Ising model on the three-layer fcc(100) film, with J₁, J₁′, J₁″, J₂′ and h

The infinite three-layer fcc(100) film consists of the integer points (x, y, z) with x + y + z even and z = 0, 2 (type A) or 1 (type B), with metric R² = x² + y² + z². Each site has a spin σ = ±1, and H = Σ J σᵢσⱼ − Σ h σᵢ, counting each pair once, with couplings labelled by symmetry class.

class | R² | example | pairs per site
1 | 2 | (0,0,0) to (1,0,1), A–B | 8/3
1′ | 2 | (0,0,0) to (1,1,0), A–A | 4/3
1″ | 2 | (1,0,1) to (0,1,1), B–B | 2/3
2′ | 4 | (−1,0,1) to (1,0,1), B–B | 2/3

Bound the ground-state energy per site, E₀, for (J₁, J₁′, J₁″, J₂′, h) = (3, 3, 2, 2, 1), (10, 9, 7, 5, 40), (20, 21, 20, 14, 93) and (6, 6, 2, 1, 6).

With spatial averages M = ⟨σ⟩ and C = ⟨σᵢσⱼ⟩, the energy per site is E = (8/3)J₁C₁ + (4/3)J₁′C₁′ + (2/3)J₁″C₁″ + (2/3)J₂′C₂′ − (2/3)hM_A − (1/3)hM_B. An inequality that holds in every state of a small cluster can be averaged over all the cluster's symmetry images. That makes it a linear constraint on these moments in any configuration, periodic or not. Below, a, b, c, … are the values on a cluster's sites, in order, and brackets give the classes of their pairs. Each step adds a constraint that the last optimum violates, and minimizes E again. The steps were picked from a wider search, with the final certificate known.

For (3, 3, 2, 2, 1), E = −(2/3)M_A − (1/3)M_B + 8C₁ + 4C₁′ + (4/3)C₁″ + (4/3)C₂′. Term by term, E ≥ −47/3 at the moments (M_A, M_B, C₁, C₁′, C₁″, C₂′) = (1, 1, −1, −1, −1, −1).
On the pair a (0,0,0), b (1,1,0) [types AA; in class 1′], L₁ = ⟨(1−a)(1−b)⟩ = 1 − 2M_A + C₁′ ≥ 0. It was −2 at the last optimum; now linear programming gives E ≥ −15 at (0, 1, −1, −1, −1, −1).
On (−1,0,1), (1,0,1) [types BB; in class 2′], L₂ = ⟨(1−a)(1−b)⟩ = 1 − 2M_B + C₂′ ≥ 0. It was −2; now E ≥ −44/3 at (0, 0, −1, −1, −1, −1).
On the equilateral triangle a (0,0,0), b (1,1,0), c (1,0,1) [types AAB; ac, bc in class 1; ab in 1′], ⟨(a+b+c)²⟩ = 3 + 4C₁ + 2C₁′ ≥ 1, as the sum is odd, so L₃ = 1 + 2C₁ + C₁′ ≥ 0. It was −2; now E ≥ −22/3 at (1, 0, −1, 1, −1, −1).
On (−1,0,1), (1,0,1), (0,1,1) [types BBB; ac, bc in 1″; ab in 2′], (a+b+c)² ≥ 1 gives L₄ = 1 + 2C₁″ + C₂′ ≥ 0. It was −2; now E ≥ −6 at (1, 0, −1, 1, 0, −1).
On (0,0,0), (−1,0,1), (1,0,1) [types ABB; ab, ac in 1; bc in 2′], (a+b+c)² ≥ 1 gives L₅ = 1 + 2C₁ + C₂′ ≥ 0. It was −2; now E ≥ −16/3 at (0, 0, 0, −1, 0, −1).
The certificate is E + 16/3 = (1/3)L₁ + (1/6)L₂ + (11/3)L₃ + (2/3)L₄ + (1/3)L₅ + (1/6)(1 + C₂′), in which no term is negative. From above, a search of periodic cells suggests σ = −1 only at (0,0,0), (0,2,0), (1,0,1), (0,1,1), (1,1,2), (1,3,2), with periods (2,2,0), (2,−2,0) (12-site cell). Per cell 16 of 32, 16 of 16, 4 of 8 and 8 of 8 pairs are antiparallel, which matches the optimum, so E₀ = −16/3.
Relative to the ordering energy (a uniformly random configuration’s energy minus this one’s), 16/3, the gap went 194%, 181%, 175%, 38%, 13%, 0, and dropping one constraint reopens it to 13% (L₁), 6.3% (L₂), 131% (L₃), 25% (L₄) or 13% (L₅). For general couplings the multipliers are h/3 on L₁, h/6 on L₂, (4J₁′ − h)/3 on L₃, J₁″/3 on L₄, (4J₁ − 4J₁′ + h)/3 on L₅ and (8J₁′ + 4J₂′ − 8J₁ − 2J₁″ − 3h)/6 on (1 + C₂′). Varying h alone, the proof holds for 0 ≤ h ≤ 4/3.

For (10, 9, 7, 5, 40), E = −(80/3)M_A − (40/3)M_B + (80/3)C₁ + 12C₁′ + (14/3)C₁″ + (10/3)C₂′. With L₁ to L₅, E ≥ −56 at (1, 1, −1, 1, −1, 1).
On (0,0,0), (1,0,1) [types AB; in class 1], L₆ = ⟨(1−a)(1−b)⟩ = 1 − M_A − M_B + C₁ ≥ 0. It was −2; now E ≥ −88/3 at (1, −1, −1, 1, −1, 1).
On (0,0,0), (1,0,1), (0,1,1) [types ABB; ab, ac in 1; bc in 1″], (a+b+c)² ≥ 1 gives L₇ = 1 + 2C₁ + C₁″ ≥ 0. It was −2; now E ≥ −260/9 at (1/3, 1/3, −1/3, −1/3, −1/3, −1/3).
On the regular tetrahedron a (0,0,0), b (1,1,0), c (1,0,1), d (0,1,1) [types AABB; ac, ad, bc, bd in 1; ab in 1′; cd in 1″], ⟨(a+b+c+d−1)²⟩ = 5 − 4M_A − 4M_B + 8C₁ + 2C₁′ + 2C₁″ ≥ 1, so L₈ = 2 − 2M_A − 2M_B + 4C₁ + C₁′ + C₁″ ≥ 0. It was −4/3; now E ≥ −68/3 at (5/7, 1/7, −1/7, 3/7, −1/7, −5/7).
On a (0,0,0), b (0,−1,1), c (−1,0,1), d (1,0,1), e (0,1,1) [types ABBBB; ab, ac, ad, ae in 1; bc, bd, ce, de in 1″; be, cd in 2′], ⟨(2a+b+c+d+e−1)²⟩ = 9 − 4M_A − 8M_B + 16C₁ + 8C₁″ + 4C₂′ ≥ 1, so L₉ = 2 − M_A − 2M_B + 4C₁ + 2C₁″ + C₂′ ≥ 0. It was −4/7, but (3/5, 1/5, −1/5, 1/5, 1/5, −3/5) still reaches −68/3.
On a (1,−1,0), b (0,0,0), c (2,0,0), d (1,1,0), e (0,−1,1), f (1,0,1), g (0,1,1) [types AAAABBB], add these lines, whose means follow the arrows:
  −2c − 4(a + d) − 6b → −16M_A
  −2f − 4(e + g) → −10M_B
  6(be + bg) + 3cf + 2(ae + dg) + af + df − bf → 20C₁
  3(ab + bd) + ac + cd → 8C₁′
  −2(ef + fg) → −4C₁″
  6eg → 6C₂′
  ad − bc → 0, in a further class 2, with R² = 4
  2(ag + de) − 2(ce + cg) → 0, in a further class 3, with R² = 6
Over 2⁷ states the least sum is −16, so L₁₀ = 8 − 8M_A − 5M_B + 10C₁ + 4C₁′ − 2C₁″ + 3C₂′ ≥ 0. It was −6/5; now E ≥ −596/27 at (7/9, −1/9, −1/3, 5/9, 1/9, −1/3).
The certificate is E + 596/27 = (58/9)L₁ + (22/27)L₅ + (44/27)L₆ + (290/81)L₈ + (28/27)L₉ + (40/81)L₁₀. Take σ = −1 only at (0,0,0), (2,1,1), (−1,2,1), (1,2,1), (0,3,1), (1,4,1), (0,0,2), with periods (3,3,0), (3,−3,0) (27-site cell). Per cell 48 of 72, 8 of 36, 8 of 18 and 12 of 18 pairs are antiparallel, which matches the optimum, so E₀ = −596/27.
Relative to the ordering energy, 596/27, the gap went 154%, 33%, 31%, 2.7%, 2.7%, 0, and dropping one constraint reopens it to 43% (L₁), 1.5% (L₅), 1.5% (L₆), 14% (L₈), 2.7% (L₉) or 2.7% (L₁₀). The simpler choice of σ = −1 only at (0,0,0), (0,2,0), (1,0,1), (2,1,1), (3,2,1), (2,3,1), (0,0,2), (0,2,2), with periods (4,0,0), (0,4,0) (24-site cell) has moments (1/2, 0, −1/4, 0, 0, −1/2), so the certificate's nonzero term is L₆ = 1/4, and it lies (44/27)·(1/4) = 11/27 above the lower bound.

For (20, 21, 20, 14, 93), E = −62M_A − 31M_B + (160/3)C₁ + 28C₁′ + (40/3)C₁″ + (28/3)C₂′. With L₁ to L₁₀, E ≥ −3769/75 at (3/5, 7/25, −3/25, 1/5, 1/25, −11/25).
On (0,2,0), (−1,0,1), (1,0,1) [types ABB; bc in 2′; ab, ac in 3], (b+c−a)² ≥ 1 gives 1 + C₂′ − 2C₃ ≥ 0. On the tetrahedron a (0,0,0), b (1,1,0), c (−1,0,1), d (1,0,1) [types AABB; ac, ad, bd in 1; ab in 1′; cd in 2′; bc in 3], ⟨(a+b+c+d−1)²⟩ = 5 − 4M_A − 4M_B + 6C₁ + 2C₁′ + 2C₂′ + 2C₃ ≥ 1, so 2 − 2M_A − 2M_B + 3C₁ + C₁′ + C₂′ + C₃ ≥ 0. Adding these two with weights 1 and 2 cancels C₃ and leaves L₁₁ = 5 − 4M_A − 4M_B + 6C₁ + 2C₁′ + 3C₂′ ≥ 0. It was −4/25; now E ≥ −1499/30 at (3/5, 3/10, −1/10, 1/5, 0, −2/5).
On the tetrahedron a (2,0,0), b (1,1,0), c (0,−1,1), d (1,0,1) [types AABB; ad, bd in 1; ab in 1′; cd in 1″; ac, bc in 3], ⟨(a+b−c+d−1)²⟩ = 5 − 4M_A + 4C₁ + 2C₁′ − 2C₁″ − 4C₃ ≥ 1, so 2 − 2M_A + 2C₁ + C₁′ − C₁″ − 2C₃ ≥ 0. On a (0,0,0), b (1,1,0), c (0,−1,1), d (−1,0,1), e (1,0,1), f (0,1,1) [types AABBBB; ac, ad, ae, af, be, bf in 1; ab in 1′; cd, ce, df, ef in 1″; cf, de in 2′; bc, bd in 3], ⟨(2a+b+c+d+e+f−2)²⟩ = 13 − 12M_A − 16M_B + 20C₁ + 4C₁′ + 8C₁″ + 4C₂′ + 4C₃ ≥ 1, so 3 − 3M_A − 4M_B + 5C₁ + C₁′ + 2C₁″ + C₂′ + C₃ ≥ 0. Adding these two with weights 1 and 2 cancels C₃ and leaves L₁₂ = 8 − 8M_A − 8M_B + 12C₁ + 3C₁′ + 3C₁″ + 2C₂′ ≥ 0. It was −3/5; now E ≥ −49 at (1/2, 0, −1/4, 0, 0, −1/2).
The certificate is E + 49 = (49/3)L₁ + (5/6)L₅ + (7/2)L₈ + (5/3)L₉ + (5/6)L₁₁ + (13/6)L₁₂. Take σ = −1 only at (0,0,0), (0,2,0), (1,0,1), (2,1,1), (3,2,1), (2,3,1), (0,0,2), (0,2,2), with periods (4,0,0), (0,4,0) (24-site cell). Per cell 40 of 64, 16 of 32, 8 of 16 and 12 of 16 pairs are antiparallel, which matches the optimum, so E₀ = −49.
Relative to the ordering energy, 49, the gap went 2.6%, 2.0%, 0, and dropping one constraint reopens it to 58% (L₁), 1.9% (L₈), 0.68% (L₉), 0.97% (L₁₁) or 2.0% (L₁₂). Dropping just L₅ costs nothing. For general couplings the multipliers are (4J₁′ + 2J₁″ + J₂′ − 2J₁)/6 on L₁, (18J₁ − 28J₁′ − 6J₁″ − J₂′ + 4h)/12 on L₅, (2J₁ + 20J₁′ + 2J₁″ − J₂′ − 5h)/6 on L₈, (4J₁′ + 2J₁″ + J₂′ − 2J₁ − h)/3 on L₉, (20J₁′ + 2J₁″ + 3J₂′ − 6J₁ − 4h)/12 on L₁₁ and (2J₁ − 12J₁′ − 2J₁″ − J₂′ + 3h)/6 on L₁₂. Varying J₁′ alone, the proof holds for 41/2 ≤ J₁′ ≤ 299/14.

For (6, 6, 2, 1, 6), E = −4M_A − 2M_B + 16C₁ + 8C₁′ + (4/3)C₁″ + (2/3)C₂′. With L₁ to L₁₂, E ≥ −142/15 at (1/5, 0, −1/5, −3/5, −1/5, −3/5).
On a (0,0,0), b (2,0,0), c (1,1,0), d (1,0,1), e (0,1,1), f (2,1,1), g (1,2,1) [types AAABBBB], add:
  −4(a + b) − 5c → −13M_A
  −(e + f + g) − 4d → −7M_B
  5cd + 4(ad + bd) + 3(ae + bf) + 2(ce + cf + cg) → 25C₁
  5(ac + bc) → 10C₁′
  de + df + eg + fg → 4C₁″
  dg + ef → 2C₂′
  ag + bg − (af + be) → 0, in class 3
Over 2⁷ states the least sum is −15, so L₁₃ = 15 − 13M_A − 7M_B + 25C₁ + 10C₁′ + 4C₁″ + 2C₂′ ≥ 0. It was −3/5; now E ≥ −368/39 at (1/13, 3/13, −1/13, −11/13, −3/13, −7/13).
On a (1,−1,0), b (0,0,0), c (2,0,0), d (1,1,0), e (0,−1,1), f (−1,0,1), g (1,0,1), k (0,1,1) [types AAAABBBB], add:
  −2(a + d) − 4b → −8M_A
  −2(e + f + g + k) → −8M_B
  4(be + bf + bg + bk) + 2(ae + ag + dg + dk) → 24C₁
  4bd + 3ab + 2ac + cd → 10C₁′
  2(ef + eg + fk + gk) → 8C₁″
  2(ek + fg) → 4C₂′
  ad − bc → 0, in class 2
  2(af + df) − 2(ce + ck) → 0, in class 3
Over 2⁸ states the least sum is −14, so L₁₄ = 7 − 4M_A − 4M_B + 12C₁ + 5C₁′ + 4C₁″ + 2C₂′ ≥ 0. It was −18/13; now E ≥ −248/27 at (2/9, 1/9, −2/9, −5/9, 1/9, −1/3).
On a (0,0,0), b (2,0,0), c (1,1,0), d (0,2,0), e (2,2,0), f (1,0,1), g (0,1,1), k (2,1,1), l (1,2,1) [types AAAAABBBB], add:
  −4(a + b + d + e) − 8c → −24M_A
  −5(f + g + k + l) → −20M_B
  5(cf + cg + ck + cl) + 4(af + ag + bf + bk + dg + dl + ek + el) → 52C₁
  4(ac + bc + cd + ce) → 16C₁′
  2(fg + fk + gl + kl) → 8C₁″
  2(fl + gk) → 4C₂′
Over 2⁹ states the least sum is −28, so L₁₅ = 7 − 6M_A − 5M_B + 13C₁ + 4C₁′ + 2C₁″ + C₂′ ≥ 0. It was −1/9; now E ≥ −55/6 at (1/4, 0, −1/4, −1/2, 0, −1/4).
The certificate is E + 55/6 = (3/4)L₁ + (91/18)L₃ + (1/18)L₁₃ + (7/36)L₁₄ + (1/6)L₁₅. Take σ = −1 only at (0,0,0), (0,2,0), (2,2,0), (1,0,1), (3,0,1), (2,1,1), (0,3,1), (0,0,2), (0,2,2), (2,2,2), with periods (4,0,0), (2,4,0) (24-site cell). Per cell 40 of 64, 24 of 32, 8 of 16 and 10 of 16 pairs are antiparallel, which matches the optimum, so E₀ = −55/6.
Relative to the ordering energy, 55/6, the gap went 3.3%, 2.9%, 0.20%, 0, and dropping one constraint reopens it to 6.3% (L₁), 95% (L₃), 0.36% (L₁₃), 2.9% (L₁₄) or 0.20% (L₁₅). The simpler choice of σ = −1 only at (0,0,0), (0,2,0), (0,3,1), (1,1,2), (1,3,2), with periods (2,2,0), (2,−2,0) (12-site cell) has moments (0, 1/2, 0, −1, 0, 0), so the certificate's nonzero terms are L₁₃ = 3/2 and L₁₅ = 1/2, and it lies (1/18)·(3/2) + (1/6)·(1/2) = 1/6 above the lower bound.

The searches whose results were kept took 1 s.